A lower bound from an effective Hamiltonian: one N=N bond and two lone pairs of trans-diazene with its N2–N3–H4 angle at 180°

trans-diazene (H₂N₂, SMILES [H]/N=N/[H], with its heavy atoms numbered from the left), with its N2–N3–H4 angle set to 180°. It lies in the xy plane. Bond lengths in Å: N2–N3 1.24. We keep 8 electrons in 6 localized RHF/def2-SVP orbitals, and freeze the other 8. Filled in the mean field: 1 = σ(N2–N3), 2 = sp(N2), 3 = πz(N2–N3), 4 = p(N3). Empty: 5 = πz*(N2–N3), 6 = σ*(N2–N3).
H = Σ h_pq E_pq + ½ Σ (pq|rs) (E_pq E_rs − δ_qr E_ps), where E_pq = a†_p↑ a_q↑ + a†_p↓ a_q↓. It is defined by these rounded integrals, in millihartree, with h_pq = h_qp and (pq|rs) = (qp|rs) = (rs|pq). Any others are small, and are set to zero.
h11 = −5211, h22 = −3901, h33 = −3979, h44 = −3780, h55 = −3811, h66 = −3820, h12 = −146, h14 = −38, h16 = 2, h24 = −139, h26 = −194, h35 = −23, h46 = 2
(11|11) = 859, (11|22) = 505, (11|33) = 594, (11|44) = 580, (11|55) = 594, (11|66) = 787, (22|22) = 784, (22|33) = 469, (22|44) = 322, (22|55) = 503, (22|66) = 560, (33|33) = 526, (33|44) = 476, (33|55) = 541, (33|66) = 585, (44|44) = 670, (44|55) = 506, (44|66) = 561, (55|55) = 584, (55|66) = 613, (66|66) = 791
(12|12) = 21, (13|13) = 71, (14|14) = 55, (15|15) = 28, (16|16) = 182, (23|23) = 35, (24|24) = 3, (25|25) = 49, (26|26) = 42, (34|34) = 17, (35|35) = 173, (36|36) = 33, (45|45) = 19, (46|46) = 34, (56|56) = 45
(11|16) = −16, (11|24) = 20, (11|26) = 55, (11|35) = −10, (22|12) = 28, (22|14) = 16, (22|16) = 124, (22|26) = −18, (22|35) = 160, (33|12) = 6, (33|24) = 8, (33|26) = 28, (33|35) = 5, (44|12) = −12, (44|14) = 3, (44|16) = −128, (44|24) = 5, (44|26) = 43, (44|35) = −133, (55|16) = −6, (55|24) = 4, (55|26) = 23, (66|14) = 3, (66|16) = 10, (66|24) = 12, (66|26) = 38, (66|35) = 15
(12|14) = 15, (12|16) = 22, (12|26) = 19, (12|35) = 17, (12|46) = −4, (13|15) = −8, (13|23) = 18, (13|25) = 27, (13|56) = 51, (14|24) = −5, (14|26) = 7, (14|46) = −38, (15|23) = 12, (15|25) = 8, (15|36) = 30, (15|56) = −5, (16|26) = −15, (16|35) = 135, (23|25) = 40, (23|36) = 13, (23|56) = 12, (24|26) = 5, (24|46) = 5, (25|36) = 9, (25|56) = 19, (26|35) = −20, (34|45) = −17

The aim is a lower bound on the lowest singlet level of one symmetry from a small matrix. The search is for the few configurations that have to be treated exactly. The exact low levels and their states were computed first, by diagonalization. No proof relies on them, but they were used to pose the problem, and help to choose the symmetry, where to start, which bounds to try or keep and when to stop. A ket such as |2u2d20⟩ is the normalized, spin-adapted configuration with those occupations n1, n2, …, where u and d are single electrons that raise and lower the running spin by ½ (Condon–Shortley phases, creators in orbital order). Numbers are shown rounded, so 0.00 need not be exactly zero, and bounds are rounded outwards. Any number whose inputs aren't all shown comes from unrounded values, and a list of the lowest or largest may stop within a tie.

Setting up
Every term of H conserves the parity of n3 + n5. E₁ ≤ E₂ ≤ … are the levels of H on the 57 singlet configurations of 8 electrons with n3 + n5 even.
Measure energies from ⟨222200|H|222200⟩ = −19523. The mean field of |222200⟩, F_pq = h_pq + Σ_r n_r [(pq|rr) − ½(pr|rq)], has F11 = −1141, F22 = −584, F33 = −498, F44 = −429, F55 = 208, F66 = 875, F12 = −143 and F24 = −93, with the rest at most 3 in size.
The lowest diagonal energies:
  |222200⟩ at 0
  ⟨2u2d20|H|2u2d20⟩ = 2F55 − F22 − F44 + (55|55) + (22|44) − 2(22|55) − 2(44|55) + (24|24) + (25|25) + (45|45) = 2·208 + 584 + 429 + 584 + 322 − 2·503 − 2·506 + 3 + 49 + 19 = 388 (sp(N2) p(N3) → πz*²)
  ⟨22u2d0|H|22u2d0⟩ = F55 − F33 − (33|55) + 2(35|35) = 208 + 498 − 541 + 2·173 = 511 (πz → πz*)
  ⟨222020|H|222020⟩ = 2F55 − 2F44 + (44|44) + (55|55) − 4(44|55) + 2(45|45) = 2·208 + 2·429 + 670 + 584 − 4·506 + 2·19 = 542 (p(N3)² → πz*²)
  |220220⟩ at 704, |222u0d⟩ at 811

Round 1
Gershgorin's theorem, with positive weights w, comes from a square (w_g c_f ± w_f c_g)² in the amplitudes of each two coupled configurations. Outside a chosen model space, it puts H above the diagonal matrix G_f = H_ff − R_f/w_f, with R_f = Σ |H_fg| w_g over the others outside. If the model space has m configurations, then by min-max level m + 1 is at least the lowest row G_f.
Take |222200⟩ as the model space. To reach a target t, start at w = 1 and keep raising each weight to the first whole number above R_f/(H_ff − t).
Take the target t = 80, the best for the fold below of ten that were tried, each raised by bisection as far as limited weights allow. 10 rows fall short, the worst needing 890/308 = 2.9 for |2u2d20⟩, 1011/431 = 2.3 for |22u2d0⟩ and 962/462 = 2.1 for |222020⟩. The weights settle at 8 for |2u2d20⟩; 6 for |222020⟩; 5 for |22u2d0⟩; 4 for |222u0d⟩, |2u220d⟩ and |202220⟩; 2 to 3 for 23 more; 1 elsewhere. For example:
  |2u2d20⟩: 388 − (127.3·6 to |222020⟩ + 120.2·4 to |202220⟩ + 1184 to 18 others)/8 = 84
Solving numerically puts the best energy e for the fold below near −206. For comparison, first take e = 0.
Let i and j run over a model space, and on the span of the other configurations let H be at least a diagonal matrix with entries b_f > e. Completing the square in their amplitudes folds them into the effective Hamiltonian M_ij = H_ij − Σ_f H_if H_fj/(b_f − e) (Löwdin's partitioning). As H − e has no more negative eigenvalues than M − e, and M falls as e rises, level k is at least the lesser of e and M's k-th eigenvalue.
Fold into |222200⟩, with b_f = G_f and e = 0. The largest terms:
  |220220⟩: coupling 173; H_ff = 704, b_f − e = 149
  |u2u2dd⟩: coupling 182; H_ff = 1930, b_f − e = 503
  |u2d2ud⟩: coupling −165; H_ff = 1746, b_f − e = 652
  |022202⟩: coupling 182; H_ff = 2898, b_f − e = 1157
Then:
  M11 = 0 − 173²/149 − 182²/503 − 165²/652 − … = −374.05
So E₁ ≥ −374.1. As e falls from 0, M rises at the rate Σ H_1f²/(b_f − e)² = 1.73 at first, so the two meet below −374/2.73 = −136, rounded up.
Fold into |222200⟩, with b_f = G_f and e = −206. The largest terms:
  |220220⟩: coupling 173; H_ff = 704, b_f − e = 355
  |u2u2dd⟩: coupling 182; H_ff = 1930, b_f − e = 709
  |u2d2ud⟩: coupling −165; H_ff = 1746, b_f − e = 858
  |022202⟩: coupling 182; H_ff = 2898, b_f − e = 1363
Then:
  M11 = 0 − 173²/355 − 182²/709 − 165²/858 − … = −207.3
So E₁ ≥ −207.3.
A configuration with the coupling v to M's eigenvector costs the bound v²/(b_f − e), against a second-order estimate of v²/(H_ff − e). Moving it into the model space should save about the difference, but moving in a low configuration may instead raise every b_f.
Candidates:
  |222020⟩: H_ff = 542, v = 19, cost 1.1, estimate 0.48
  |220220⟩: H_ff = 704, v = 173, cost 84, estimate 33
  |2u2d20⟩: H_ff = 388, v = 0, cost 0, estimate 0
  |u2u2dd⟩: H_ff = 1930, v = 182, cost 47, estimate 15.5
Moving in each one, with a new scan of the targets for each:
  |222020⟩, with t = 0.3 H_ff − 40: E₁ ≥ −211
  |220220⟩, with t = 0.5 H_ff − 300: E₁ ≥ −140
  |2u2d20⟩, with t = 0.3 H_ff − 30: E₁ ≥ −209
  |u2u2dd⟩, with t = −110: E₁ ≥ −154

Round 2
Take |222200⟩ and |220220⟩ as the model space.
Take the target t = 0.5 H_ff − 300. 17 rows fall short, the worst needing 890/494 = 1.8 for |2u2d20⟩, 1005/555.5 = 1.8 for |22u2d0⟩ and 1329/791.5 = 1.7 for |2u220d⟩. The weights settle at 38 for |2u220d⟩; 37 for |22u2d0⟩; 31 for |2uu2dd⟩; 30 for |222u0d⟩; 28 for |202220⟩; 27 for |2u2d20⟩; 4 to 26 for 49 more. For example:
  |2u220d⟩: 983 − (173·26 to |2u022d⟩ + 127·31 to |2uu2dd⟩ + 21314 to 21 others)/38 = 200
Fold into |222200⟩ and |220220⟩, with b_f = 0.5 H_ff − 300 and e = −140. The largest terms:
  |202220⟩: couplings 49, 35; H_ff = 1038, b_f − e = 359
  |u2u2dd⟩: couplings 182, 234; H_ff = 1930, b_f − e = 805
  |u2d2ud⟩: couplings −165, −33; H_ff = 1746, b_f − e = 713
  |022202⟩: couplings 182, 0; H_ff = 2898, b_f − e = 1289
  |020222⟩: couplings 0, 182; H_ff = 3604, b_f − e = 1642
Then:
  M11 = 0 − 182²/805 − 165²/713 − 182²/1289 − … = −126.4
  M22 = 704 − 234²/805 − 182²/1642 − 71²/750.5 − … = 587.1
  M12 = 173 − 182·234/805 − 165·33/713 − 49·35/359 + … = 95.4
M's lower triangle:
  |222200⟩: −126.4
  |220220⟩: 95.4, 587.13
Its eigenvalues are −138.9 and 599.7. So E₁ ≥ −140.
The eigenvector for E₁ is (0.99, −0.13). Candidates:
  |222020⟩: H_ff = 542, v = 16.62, cost 2.5, estimate 0.405
  |2u2d20⟩: H_ff = 388, v = 0, cost 0, estimate 0
  |u2u2dd⟩: H_ff = 1930, v = 150, cost 28, estimate 11
  |u2d2ud⟩: H_ff = 1746, v = −159, cost 36, estimate 13
  |022202⟩: H_ff = 2898, v = 180, cost 25, estimate 11
Moving in each pair, with a new scan of the targets for each:
  |222020⟩ and |2u2d20⟩, with t = 190: E₁ ≥ −131.1
  |222020⟩ and |u2u2dd⟩, with t = 10: E₁ ≥ −111.6
  |222020⟩ and |u2d2ud⟩, with t = 10: E₁ ≥ −107.9
  |222020⟩ and |022202⟩, with t = 150: E₁ ≥ −113.6
  |2u2d20⟩ and |u2u2dd⟩, with t = 180: E₁ ≥ −103.1
  |2u2d20⟩ and |u2d2ud⟩, with t = 0: E₁ ≥ −106.2
  |2u2d20⟩ and |022202⟩, with t = 170: E₁ ≥ −114.9
  |u2u2dd⟩ and |u2d2ud⟩, with t = 90: E₁ ≥ −92.7
  |u2u2dd⟩ and |022202⟩, with t = 0.5 H_ff − 280: E₁ ≥ −104.5
  |u2d2ud⟩ and |022202⟩, with t = 90: E₁ ≥ −95.3

Round 3
Take |222200⟩, |220220⟩, |u2u2dd⟩ and |u2d2ud⟩ as the model space.
Take the target t = 90. Nine rows fall short, the worst needing 890/298 = 3.0 for |2u2d20⟩, 990/421 = 2.4 for |22u2d0⟩ and 945/452 = 2.1 for |222020⟩. The weights settle at 8 for |2u2d20⟩; 6 for |222020⟩; 5 for |22u2d0⟩; 4 for |202220⟩; 2 to 3 for 17 more; 1 elsewhere. For example:
  |2u2d20⟩: 388 − (127·6 to |222020⟩ + 120·4 to |202220⟩ + 1131 to 18 others)/8 = 91
Fold into |222200⟩, |220220⟩, |u2u2dd⟩ and |u2d2ud⟩, with b_f = G_f and e = −92.7. The largest terms:
  |2uu2dd⟩: couplings −50, −35, 120.5, 20; H_ff = 1423.5, b_f − e = 391
  |2ud2ud⟩: couplings 11, 44, 20, 163.5; H_ff = 1286.5, b_f − e = 567
  |202220⟩: couplings 49, 35, 0, 0; H_ff = 1038, b_f − e = 312
  |022220⟩: couplings 28, 71, −52, 72; H_ff = 1821, b_f − e = 1036
  |022202⟩: couplings 182, 0, 234, −33; H_ff = 2898, b_f − e = 2006
  |020222⟩: couplings 0, 182, 182, −165; H_ff = 3604, b_f − e = 2870
Then:
  M11 = 0 − 182²/2006 − 49²/312 − 50²/391 − … = −39.9
  M22 = 704 − 182²/2870 − 71²/1036 − 35²/312 − … = 668.5
  M33 = 1930 − 120.5²/391 − 234²/2006 − 182²/2870 − … = 1831.4
  M44 = 1746 − 163.5²/567 − 165²/2870 − 72²/1036 − … = 1664.6
  M34 = −254.6 + 182·165/2870 − 120.5·20/391 − 20·163.5/567 + … = −234.4
M's lower triangle:
  |222200⟩: −39.9
  |220220⟩: 156.7, 668.46
  |u2u2dd⟩: 177.8, 236.45, 1831.43
  |u2d2ud⟩: −165.3, −42.5, −234.43, 1664.6
Its eigenvalues are −92.7, 641.9, 1510.6 and 2064.75. So E₁ ≥ −92.7.

A trial state for E₁
Let ψ be the normalized lowest state in a trial space of selected configurations, with the mean μ (an upper bound), the residual r = (H − μ)ψ and the variance σ² = |r|². Select |222200⟩, |220220⟩, |u2u2dd⟩ and |u2d2ud⟩. Then μ = −59.1 and σ² = 39000. Here ψ = 0.98|222200⟩ − 0.20|220220⟩ + 0.08|u2d2ud⟩ − 0.06|u2u2dd⟩.
The largest |r| are 162 on |022202⟩, 59 on |020222⟩ and 47 on |2uu2dd⟩. Totals above each cut:
  above 100: one configuration, gain 8.8, share 67%
  above 50: two configurations, gain 9.8, share 76%
  above 30: seven configurations, gain 15, share 96%
  above 10: 11 configurations, gain 15, share 99%
Here the gains are second-order estimates, and the shares are parts of |r|². Add all above 30, which takes the trial space from four to 11 configurations. Then μ = −73.6 and σ² = 2570.

Result
So E₁ lies in [−92.7, −73.6], a window of 19.1. Diagonalization gives E₁ = −75.23 and E₂ = 256 (computed).

A second case: one N=N bond of trans-diazene with its N2–N3–H4 angle at 180°

trans-diazene (H₂N₂, SMILES [H]/N=N/[H], with its heavy atoms numbered from the left), with its N2–N3–H4 angle set to 180°. Bond lengths in Å: N2–N3 1.24. We keep 4 electrons in 4 localized RHF/def2-SVP orbitals, and freeze the other 12. Filled in the mean field: 1 = σ(N2–N3), 2 = π(N2–N3). Empty: 3 = π*(N2–N3), 4 = σ*(N2–N3).
Now H has these integrals:
h11 = −3116, h22 = −2141, h33 = −1862, h44 = −1653, h14 = 14, h23 = 7
(11|11) = 859, (11|22) = 594, (11|33) = 594, (11|44) = 787, (22|22) = 526, (22|33) = 541, (22|44) = 585, (33|33) = 584, (33|44) = 613, (44|44) = 791
(12|12) = 71, (13|13) = 28, (14|14) = 182, (23|23) = 173, (24|24) = 33, (34|34) = 45
(11|14) = −16, (11|23) = −10, (22|14) = 1, (22|23) = 5, (33|14) = −6, (33|23) = −2, (44|14) = 10, (44|23) = 15
(12|13) = −8, (12|24) = −1, (12|34) = 51, (13|24) = 30, (13|34) = −5, (14|23) = 135

The aim is a lower bound on the lowest singlet level of one symmetry from a small matrix. The search is for the few configurations that have to be treated exactly. Again the exact levels and states were used to pose the problem, and help to choose the symmetry, where to start, which bounds to try or keep and when to stop.

Setting up
Every term of H conserves the parity of n2 + n3. E₁ ≤ E₂ ≤ … are the levels of H on the 12 singlet configurations of 4 electrons with n2 + n3 even.
Measure energies from ⟨2200|H|2200⟩ = 2h11 + 2h22 + (11|11) + (22|22) + 4(11|22) − 2(12|12) = −2·3116 − 2·2141 + 859 + 526 + 4·594 − 2·71 = −6895. The mean field of |2200⟩ has F11 = −1140, F22 = −498, F33 = 207 and F44 = 876, with the rest at most 1 in size.
The lowest diagonal energies:
  |2200⟩ at 0
  ⟨2ud0|H|2ud0⟩ = F33 − F22 − (22|33) + 2(23|23) = 207 + 498 − 541 + 2·173 = 510 (π → π*)
  ⟨2020|H|2020⟩ = 2F33 − 2F22 + (22|22) + (33|33) − 4(22|33) + 2(23|23) = 2·207 + 2·498 + 526 + 584 − 4·541 + 2·173 = 702 (π² → π*²)
  |u20d⟩ at 1593, |udud⟩ at 1745

Round 1
Take |2200⟩ as the model space.
Take the target t = 0.6 H_ff − 80, the best for the fold below of ten that were tried, each raised by bisection as far as limited weights allow. Four rows fall short, the worst needing 672/284 = 2.4 for |2ud0⟩, 587/361 = 1.6 for |2020⟩ and 1078/852 = 1.3 for |uudd⟩. The weights settle at 26 for |2ud0⟩; 14 for |u20d⟩; 11 for |u02d⟩; 10 for |2020⟩; 8 for |uudd⟩ and |0ud2⟩; 6 for |udud⟩; 4 for |0202⟩ and |0022⟩; 3 for |2002⟩ and |0220⟩. For example:
  |2ud0⟩: 510 − (219·14 to |u20d⟩ + 240·11 to |u02d⟩ + 1651 to 5 others)/26 = 227
Solving numerically puts the best energy e for the fold below near −134. For comparison, first take e = 0.
Fold into |2200⟩, with b_f = 0.6 H_ff − 80 and e = 0. The largest terms:
  |2020⟩: coupling 173; H_ff = 702, b_f − e = 341
  |uudd⟩: coupling 182; H_ff = 1929, b_f − e = 1077
  |udud⟩: coupling −165; H_ff = 1745, b_f − e = 967
  |0202⟩: coupling 182; H_ff = 2898, b_f − e = 1659
Then:
  M11 = 0 − 173²/341 − 182²/1077 − 165²/967 − … = −168.41
So E₁ ≥ −168.5. As e falls from 0, M rises at the rate Σ H_1f²/(b_f − e)² = 0.33 at first, so the two meet below −168/1.33 = −126.
Fold into |2200⟩, with b_f = 0.6 H_ff − 80 and e = −134. The largest terms:
  |2020⟩: coupling 173; H_ff = 702, b_f − e = 475
  |uudd⟩: coupling 182; H_ff = 1929, b_f − e = 1211
  |udud⟩: coupling −165; H_ff = 1745, b_f − e = 1101
  |0202⟩: coupling 182; H_ff = 2898, b_f − e = 1793
Then:
  M11 = 0 − 173²/475 − 182²/1211 − 165²/1101 − … = −135.14
So E₁ ≥ −135.2.
Candidates:
  |2ud0⟩: H_ff = 510, v = 0, cost 0, estimate 0
  |2020⟩: H_ff = 702, v = 173, cost 63, estimate 36
  |u20d⟩: H_ff = 1593, v = 1.4, cost 0.002, estimate 0.001
  |uudd⟩: H_ff = 1929, v = 182, cost 27, estimate 16
  |udud⟩: H_ff = 1745, v = −165, cost 25, estimate 14
Moving in each pair, with a new scan of the targets for each:
  |2ud0⟩ and |2020⟩, with t = 0.6 H_ff + 270: E₁ ≥ −84.7
  |2ud0⟩ and |u20d⟩, with t = 0.5 H_ff + 150: E₁ ≥ −119.9
  |2ud0⟩ and |uudd⟩, with t = 650: E₁ ≥ −81.0
  |2ud0⟩ and |udud⟩, with t = 0.6 H_ff + 90: E₁ ≥ −100.5
  |2020⟩ and |u20d⟩, with t = 0.8 H_ff − 160: E₁ ≥ −85.2
  |2020⟩ and |uudd⟩, with t = 290: E₁ ≥ −74.4
  |2020⟩ and |udud⟩, with t = 290: E₁ ≥ −76.4
  |u20d⟩ and |uudd⟩, with t = 350: E₁ ≥ −86.1
  |u20d⟩ and |udud⟩, with t = 0.6 H_ff + 60: E₁ ≥ −103.4
  |uudd⟩ and |udud⟩, with t = 360: E₁ ≥ −82.2

Round 2
Take |2200⟩, |2020⟩ and |uudd⟩ as the model space.
Take the target t = 290. One row falls short, needing 659/220 = 3.0 for |2ud0⟩. The weights settle at 3 for |2ud0⟩; 1 elsewhere. For example:
  |2ud0⟩: 510 − (240 to |u02d⟩ + 219 to |u20d⟩ + 200 to 3 others)/3 = 290
Fold into |2200⟩, |2020⟩ and |uudd⟩, with b_f = G_f and e = −74.4. The largest terms:
  |2002⟩: couplings 33, 45, −52; H_ff = 1791, b_f − e = 1675
  |udud⟩: couplings −165, −33, −255; H_ff = 1745, b_f − e = 1412
  |0220⟩: couplings 28, 71, −52; H_ff = 1817, b_f − e = 1699
  |0202⟩: couplings 182, 0, 234; H_ff = 2898, b_f − e = 2553
  |0022⟩: couplings 0, 182, 182; H_ff = 3602, b_f − e = 3204
Then:
  M11 = 0 − 165²/1412 − 182²/2553 − 33²/1675 − … = −33.4
  M22 = 702 − 182²/3204 − 71²/1699 − 45²/1675 − … = 686.3
  M33 = 1929 − 255²/1412 − 234²/2553 − 182²/3204 − … = 1846.6
  M13 = 181.9 − 165·255/1412 − 182·234/2553 + 33·52/1675 + … = 137.3
  M23 = 233.8 − 182·182/3204 − 33·255/1412 + 71·52/1699 + … = 221.3
M's lower triangle:
  |2200⟩: −33.4
  |2020⟩: 167.1, 686.31
  |uudd⟩: 137.3, 221.27, 1846.6
Its eigenvalues are −74.3, 672.3 and 1901.6. So E₁ ≥ −74.4.
The eigenvector for E₁ is (0.98, −0.20, −0.05). Candidates:
  |2ud0⟩: H_ff = 510, v = 2.1, cost 0.012, estimate 0.008
  |u20d⟩: H_ff = 1593, v = 0.41, cost 0.000, estimate 0.000
  |udud⟩: H_ff = 1745, v = −143, cost 14, estimate 11
  |0202⟩: H_ff = 2898, v = 167, cost 11, estimate 9.4
  |0022⟩: H_ff = 3602, v = −45, cost 0.64, estimate 0.55
Moving in each pair, with a new scan of the targets for each, but keeping equal weights where they do nearly as well:
  |2ud0⟩ and |u20d⟩, with t = 0.8 H_ff + 150: E₁ ≥ −72.57
  |2ud0⟩ and |udud⟩, with equal weights: E₁ ≥ −71.32
  |2ud0⟩ and |0202⟩, with t = 1430: E₁ ≥ −70.82
  |2ud0⟩ and |0022⟩, with equal weights: E₁ ≥ −72.71
  |u20d⟩ and |udud⟩, with equal weights: E₁ ≥ −71.24
  |u20d⟩ and |0202⟩, with equal weights: E₁ ≥ −71.92
  |u20d⟩ and |0022⟩, with equal weights: E₁ ≥ −72.50
  |udud⟩ and |0202⟩, with t = 290: E₁ ≥ −70.11
  |udud⟩ and |0022⟩, with t = 290: E₁ ≥ −70.98
  |0202⟩ and |0022⟩, with t = 290: E₁ ≥ −71.26

Round 3
Take |2200⟩, |2020⟩, |uudd⟩, |udud⟩ and |0202⟩ as the model space.
Take the target t = 290. One row falls short, needing 652/220 = 3.0 for |2ud0⟩. The weights settle at 3 for |2ud0⟩; 1 elsewhere. For example:
  |2ud0⟩: 510 − (240 to |u02d⟩ + 219 to |u20d⟩ + 193 to 2 others)/3 = 293
Fold into |2200⟩, |2020⟩, |uudd⟩, |udud⟩ and |0202⟩, with b_f = G_f and e = −70.11. The largest terms:
  |2002⟩: couplings 33, 45, −52, 72, 71; H_ff = 1791, b_f − e = 1813
  |u20d⟩: couplings 1.4, 0, 21, −23, 38; H_ff = 1593, b_f − e = 585
  |u02d⟩: couplings 0, −13, 22, −1.4, 0; H_ff = 2296, b_f − e = 1222
  |0220⟩: couplings 28, 71, −52, 72, 45; H_ff = 1817, b_f − e = 1812
  |0ud2⟩: couplings 0, 0, 24, −20, 59; H_ff = 3409, b_f − e = 2413
  |0022⟩: couplings 0, 182, 182, −165, 173; H_ff = 3602, b_f − e = 3538
Then:
  M11 = 0 − 33²/1813 − 28²/1812 − 1.4²/585 = −1.04
  M22 = 702 − 182²/3538 − 71²/1812 − 45²/1813 − … = 688.33
  M33 = 1929 − 182²/3538 − 52²/1812 − 52²/1813 − … = 1915.27
  M44 = 1745 − 165²/3538 − 72²/1812 − 72²/1813 − … = 1730.35
  M34 = −254.61 + 182·165/3538 + 52·72/1812 + 52·72/1813 + … = −240.90
M's lower triangle:
  |2200⟩: −1.037
  |2020⟩: 171.084, 688.334
  |uudd⟩: 183.56, 227.96, 1915.267
  |udud⟩: −167.37, −28.94, −240.895, 1730.35
  |0202⟩: 179.92, −12.43, 226.295, −27.527, 2881.686
Its eigenvalues are −70.10, 673.03, 1569.57, 2085.145 and 2956.96. So E₁ ≥ −70.11.

A trial state for E₁
Select |2200⟩, |2020⟩, |uudd⟩, |udud⟩ and |0202⟩. Then μ = −68.1 and σ² = 5730. Here ψ = 0.97|2200⟩ − 0.20|2020⟩ + 0.08|udud⟩ − 0.06|0202⟩ − 0.05|uudd⟩.
The largest |r| are 68 on |0022⟩, 27 on |2002⟩ and 19 on |0220⟩. Add all above 20, which takes the trial space from five to seven configurations. Then μ = −69.8 and σ² = 419.

Result
So E₁ lies in [−70.11, −69.8], a window of 0.31. Diagonalization gives E₁ = −70.0371 and E₂ = 440 (computed).